A ring of 22 squares around 1/6 of a flux quantum

· · · A B · ·
· C D E F · ·
· G H I J K L
· M ○ N O · ·
P Q R S T · ·
· · U V · · ·

A flux f = 1/6 threads the hole ○, and the lettered unit squares are field-free, with Neumann walls. Bound the lowest eigenvalue λ₁ of the continuum magnetic Laplacian.

Bounds, including those on the difference between two levels, are rounded outwards (lower ones down, upper ones up). Gaps and that difference come from the printed bounds.

For an upper bound, let ψ have constant modulus, and let its phase change only across the strips from the hole to the outside: M of length 1; DH, NO and RU of length 2. They add like resistors, to Σ1/length = 5/2, so λ₁ ≤ (π/3)²/(22×5/2) ≤ 0.0200.

From below, split ψ into its means on the squares and a remainder, which costs at least π². That gives 1/λ₁ ≤ 1/a + 1/π², where a is the lowest level of the squares' graph Laplacian, with the phase π/3 on QR. Less 0.00776, that matrix has these Gaussian pivots:

square | neighbours | diagonal | pivot
A | B E | 1.99224 | 1.992
B | A F | 1.99224 | 1.490
C | D G | 1.99224 | 1.992
D | C E H | 2.99224 | 2.490
E | A D F I | 3.99224 | 2.920
F | B E J | 2.99224 | 1.709
G | C H M | 2.99224 | 2.370
H | D G I | 2.99224 | 1.868
I | E H J N | 3.99224 | 2.706
J | F I K O | 3.99224 | 2.713
K | J L | 1.99224 | 1.624
L | K | 0.99224 | 0.376
M | G Q | 1.99224 | 1.331
N | I O S | 2.99224 | 2.438
O | J N T | 2.99224 | 1.670
P | Q | 0.99224 | 0.992
Q | M P R | 2.99224 | 1.198
R | Q S U | 2.99224 | 2.157
S | N R T V | 3.99224 | 2.871
T | O S | 1.99224 | 0.726
U | R V | 1.99224 | 1.348
V | S U | 1.99224 | 1.2×10⁻⁵

All 22 are positive, so a > 0.00776 and λ₁ ≥ 0.00775. On Crouzeix–Raviart triangles of diameter h:

h | edges | Liu's bound | linear Ritz | gap/Ritz | time
1 | 147 | 0.0085 | 0.0113 | 25% | 20 ms
1/2 | 558 | 0.0092 | 0.0104 | 12% | 50 ms
1/4 | 2172 | 0.00956 | 0.01001 | 4.5% | 90 ms
1/8 | 8568 | 0.00969 | 0.00988 | 1.9% | 0.3 s

Given Liu's bound on a higher level, Lehmann–Goerisch with quartic elements encloses two.

f | graph bound | given | λ₁ | λ₂ | strips' bound
1/16 | 0.00110 | λ₃ ≥ 0.369 | 0.001403 to 0.001404 | 0.2421 to 0.2422 | π²/3520 ≤ 0.00281
1/8 | 0.00440 | λ₃ ≥ 0.373 | 0.005561 to 0.005562 | 0.2317 to 0.2318 | π²/880 ≤ 0.0113
1/6 | 0.00775 | λ₃ ≥ 0.376 | 0.009782 to 0.009783 | 0.2220 to 0.2221 | π²/495 ≤ 0.0200
1/4 | 0.0167 | λ₃ ≥ 0.382 | 0.02127 to 0.02128 | 0.1987 to 0.1989 | π²/220 ≤ 0.0449
3/8 | 0.0338 | λ₃ ≥ 0.389 | 0.04294 to 0.04296 | 0.1629 to 0.1630 | 9π²/880 ≤ 0.101
7/16 | 0.0411 | λ₃ ≥ 0.391 | 0.05222 to 0.05224 | 0.1497 to 0.1498 | 49π²/3520 ≤ 0.138
1/2 | 0.0441 | λ₃ ≥ 0.391 | 0.05608 to 0.05610 | 0.1445 to 0.1446 | π²/55 ≤ 0.180

At f = 1/2 they avoid crossing by 0.0884 to 0.0886, and the lower quartic state has these probabilities, in percent and uncertified:

   ·    ·    ·  7.3  7.7    ·    ·
   ·  3.8  4.9  6.5  7.4    ·    ·
   ·  2.4  4.1  5.7  6.9  8.3  9.3
   ·  0.4    ○  4.8  5.7    ·    ·
<0.1  0.2  1.5  3.4  4.7    ·    ·
   ·    ·  2.1  2.9    ·    ·    ·